Blume–Capel model on the fcc lattice, with J₁, J₃ and D

The infinite fcc lattice consists of the integer points (x, y, z) with x + y + z even, with metric R² = x² + y² + z². Each site has a spin S = 0 or ±1, and H = Σ J SᵢSⱼ + Σ D Sᵢ², counting each pair once, with couplings labelled by symmetry class.

class | R² | example | pairs per site
1 | 2 | (0,0,0) to (1,1,0) | 6
3 | 6 | (0,0,0) to (2,1,1) | 12

Bound the ground-state energy per site, E₀, for (J₁, J₃, D) = (−4, 1, 9), (2, −1, 1), (−3, 2, 7), (3, 1, 2) and (3, −1, 11).

With spatial averages Q = ⟨S²⟩ and C = ⟨SᵢSⱼ⟩, the energy per site is E = 6J₁C₁ + 12J₃C₃ + DQ. An inequality that holds in every state of a small cluster can be averaged over all the cluster's symmetry images. That makes it a linear constraint on these moments in any configuration, periodic or not. Below, a, b, c, … are the values on a cluster's sites, in order, and brackets give the classes of their pairs. Each step adds a constraint that the last optimum violates, and minimizes E again. The steps were picked from a wider search, with the final certificate known.

For (−4, 1, 9), E = 9Q − 24C₁ + 12C₃. Term by term, E ≥ −36 at the moments (Q, C₁, C₃) = (0, 1, −1).
On the pair a (0,0,0), b (1,1,0) [in class 1], the integer N = b−a has ⟨N⟩ = 0 and ⟨N²⟩ = 2Q − 2C₁, so N(N−1) ≥ 0 gives L₁ = Q − C₁ ≥ 0. It was −1 at the last optimum; now linear programming gives E ≥ −27 at (1, 1, −1).
On the triangle a (0,0,0), b (1,1,0), c (−1,0,1) [ab, ac in class 1; bc in 3], (2a−b−c)(2a−b−c−1) ≥ 0 gives L₂ = 3Q − 4C₁ + C₃ ≥ 0. It was −2; now E ≥ −15 at (1, 1/2, −1).
On the centred triangle a (0,1,−1), b (−1,−1,0), c (0,0,0), d (1,0,1) [ac, bc, cd in 1; ab, ad, bd in 3], 2c² + ab − 2ac + ad − 2bc + bd − 2cd ≥ −1 in all 3⁴ states, so L₃ = 1 + 2Q − 6C₁ + 3C₃ ≥ 0. It was −3; now E ≥ −4 at (0, −1/6, −2/3).
On the centred triangle a (0,1,−1), b (−1,−1,0), c (0,0,0), d (1,0,1), add these lines, whose means follow the arrows:
  2c² + a² + b² + d² → 5Q
  −3(ac + bc + cd) → −9C₁
  2(ab + ad + bd) → 6C₃
Over 3⁴ states the least sum is 0, so L₄ = 5Q − 9C₁ + 6C₃ ≥ 0. It was −5/2; now E ≥ −31/9 at (5/9, 13/27, 7/27).
On the rhombus a (0,0,0), b (1,1,0), c (−1,0,1), d (0,1,1), add:
  2(b² + c²) + a² + d² → 6Q
  2ad − 3(ab + ac + bd + cd) → −10C₁
  4bc → 4C₃
Over 3⁴ states the least sum is 0, so L₅ = 3Q − 5C₁ + 2C₃ ≥ 0. It was −2/9; now E ≥ −10/3 at (2/3, 4/9, 1/9).
The certificate is E + 10/3 = (10/3)L₃ + (1/6)L₄ + (1/2)L₅, in which no term is negative. From above, a search of periodic cells suggests S = −1 where z ≡ 0, 1 mod 6; S = +1 for 3, 4; otherwise S = 0 (6-site cell). Per cell SᵢSⱼ sums to 16 over 36 and 8 over 72 pairs, which matches the optimum, so E₀ = −10/3.
Relative to the ordering energy (a uniformly random configuration’s energy minus this one’s), 6 + 10/3 = 28/3, the gap went 350%, 254%, 125%, 7.1%, 1.2%, 0, and dropping one constraint reopens it to 18% (L₃), 4.5% (L₄) or 1.2% (L₅). The simpler choice of S = −1 where z ≡ 0, 1 mod 4; otherwise S = +1 (4-site cell) has moments (1, 1/3, −1/3), so the certificate's nonzero term is L₅ = 2/3, and it lies (1/2)·(2/3) = 1/3 above the lower bound.

For (2, −1, 1), E = Q + 12C₁ − 12C₃. With L₁ to L₅, E ≥ −24 at (0, −1, 1).
On (0,0,0), (2,1,1) [in class 3], (a−b)(a−b−1) ≥ 0 gives L₆ = Q − C₃ ≥ 0. It was −1; now E ≥ −23 at (1, −1, 1).
On (2,0,0), (1,1,0), (0,−1,1) [ab in 1; ac, bc in 3], (a+b−2c)(a+b−2c−1) ≥ 0 gives L₇ = 3Q + C₁ − 4C₃ ≥ 0. It was −2; now E ≥ −17 at (1, −1, 1/2).
On (0,0,0), (1,1,0), (1,0,1) [all pairs in class 1], ab + ac + bc ≥ −1 in all 3³ states, so L₈ = 1 + 3C₁ ≥ 0. It was −2; now E ≥ −11 at (1, −1/3, 2/3).
On the sites of L₇, ab − ac − bc ≥ −1 in all 3³ states, so L₉ = 1 + C₁ − 2C₃ ≥ 0. It was −2/3; now E ≥ −67/9 at (5/9, −1/3, 1/3).
On the sites of L₇, a² + b² + 2c² + 2ab − 3ac − 3bc ≥ 0 in all 3³ states, so L₁₀ = 2Q + C₁ − 3C₃ ≥ 0. It was −2/9; now E ≥ −22/3 at (2/3, −1/3, 1/3).
On the regular tetrahedron a (0,0,0), b (1,1,0), c (1,0,1), d (0,1,1), add:
  a² + b² + c² + d² → 4Q
  2(ab + ac + ad + bc + bd + cd) → 12C₁
Over 3⁴ states the least sum is 0, so L₁₁ = Q + 3C₁ ≥ 0. It was −1/3; now E ≥ −7 at (1, −1/3, 1/3).
The certificate is E + 7 = 6L₉ + 2L₁₁ + (1 − Q). Take S = −1 where 2x + z ≡ 0, 1 mod 4; otherwise S = +1 (4-site cell). Per cell SᵢSⱼ sums to −8 over 24 and 16 over 48 pairs, which matches the optimum, so E₀ = −7.
Relative to the ordering energy, 2/3 + 7 = 23/3, the gap went 222%, 209%, 130%, 52%, 5.8%, 4.3%, 0, and dropping one constraint reopens it to 35% (L₉) or 4.3% (L₁₁). For general couplings the multipliers are −6J₃ on L₉, 2J₁ + 2J₃ on L₁₁ and 2J₁ + 2J₃ − D on (1 − Q). Varying D alone, the proof holds for D ≤ 2.

For (−3, 2, 7), E = 7Q − 18C₁ + 24C₃. With L₁ to L₁₁, E ≥ −15 at (1, −1/9, −1).
On (1,2,−1), (0,0,0), (2,1,1) [all pairs in class 3], ab + ac + bc ≥ −1 in all 3³ states, so L₁₂ = 1 + 3C₃ ≥ 0. It was −2; now E ≥ −7 at (1, 1/3, −1/3).
The certificate is E + 7 = 2L₄ + 4L₁₂ + 3(1 − Q). Take S = −1 where z ≡ 0, 1 mod 4; otherwise S = +1 (4-site cell). Per cell SᵢSⱼ sums to 8 over 24 and −16 over 48 pairs, which matches the optimum, so E₀ = −7.
Relative to the ordering energy, 14/3 + 7 = 35/3, the gap went 69%, 0, and dropping one constraint reopens it to 4.3% (L₄) or 69% (L₁₂). As C₁ = 1/3 − (1/9)L₄ + (2/9)L₁₂ − (5/9)(1 − Q), any configuration within ε of E₀ has 1/3 − (5/27)ε ≤ C₁ ≤ 1/3 + (1/18)ε.

For (3, 1, 2), E = 2Q + 18C₁ + 12C₃. With L₁ to L₁₂, E ≥ −8 at (1, −1/3, −1/3).
The certificate is E + 8 = 6L₁₁ + 4L₁₂ + 4(1 − Q). Take S = −1 where y ≡ 0 mod 2; otherwise S = +1 (2-site cell). Per cell SᵢSⱼ sums to −4 over 12 and −8 over 24 pairs, which matches the optimum, so E₀ = −8.
Relative to the ordering energy, 4/3 + 8 = 28/3, dropping one constraint reopens the gap to 21% (L₁₁) or 86% (L₁₂). For general couplings the multipliers are 2J₁ on L₁₁, 4J₃ on L₁₂ and 2J₁ − D on (1 − Q). Varying J₃ alone, the proof holds for J₃ ≥ 0. Below 0 the structure is beaten by S = −1 where 2x + z ≡ 0, 1 mod 4; otherwise S = +1 (4-site cell), with moments (1, −1/3, 1/3).

For (3, −1, 11), E = 11Q + 18C₁ − 12C₃. With L₁ to L₁₂, E ≥ −15/13 at (9/13, −3/13, 5/13).
On the tetrahedron a (0,−1,−1), b (2,0,0), c (1,1,0), d (1,0,1), add:
  2a² + b² + c² + d² → 5Q
  2(bc + bd + cd) → 6C₁
  −3(ab + ac + ad) → −9C₃
Over 3⁴ states the least sum is 0, so L₁₃ = 5Q + 6C₁ − 9C₃ ≥ 0. It was −18/13; now E ≥ 0 at (0, 0, 0).
The certificate is E = (3/2)L₆ + (11/3)L₁₁ + (7/6)L₁₃. Take S = 0 everywhere. Per cell SᵢSⱼ sums to 0 over 6 and 0 over 12 pairs, which matches the optimum, so E₀ = 0.
Relative to the ordering energy, 22/3, the gap went 16%, 0, and dropping one constraint reopens it to 45% (L₁₁) or 16% (L₁₃). Dropping just L₆ costs nothing. As Q = (3/2)L₆ + (1/3)L₁₁ − (1/6)L₁₃, and Q ≥ 0 always, any configuration within ε of E₀ has 0 ≤ Q ≤ ε.

The searches whose results were kept took 1 s.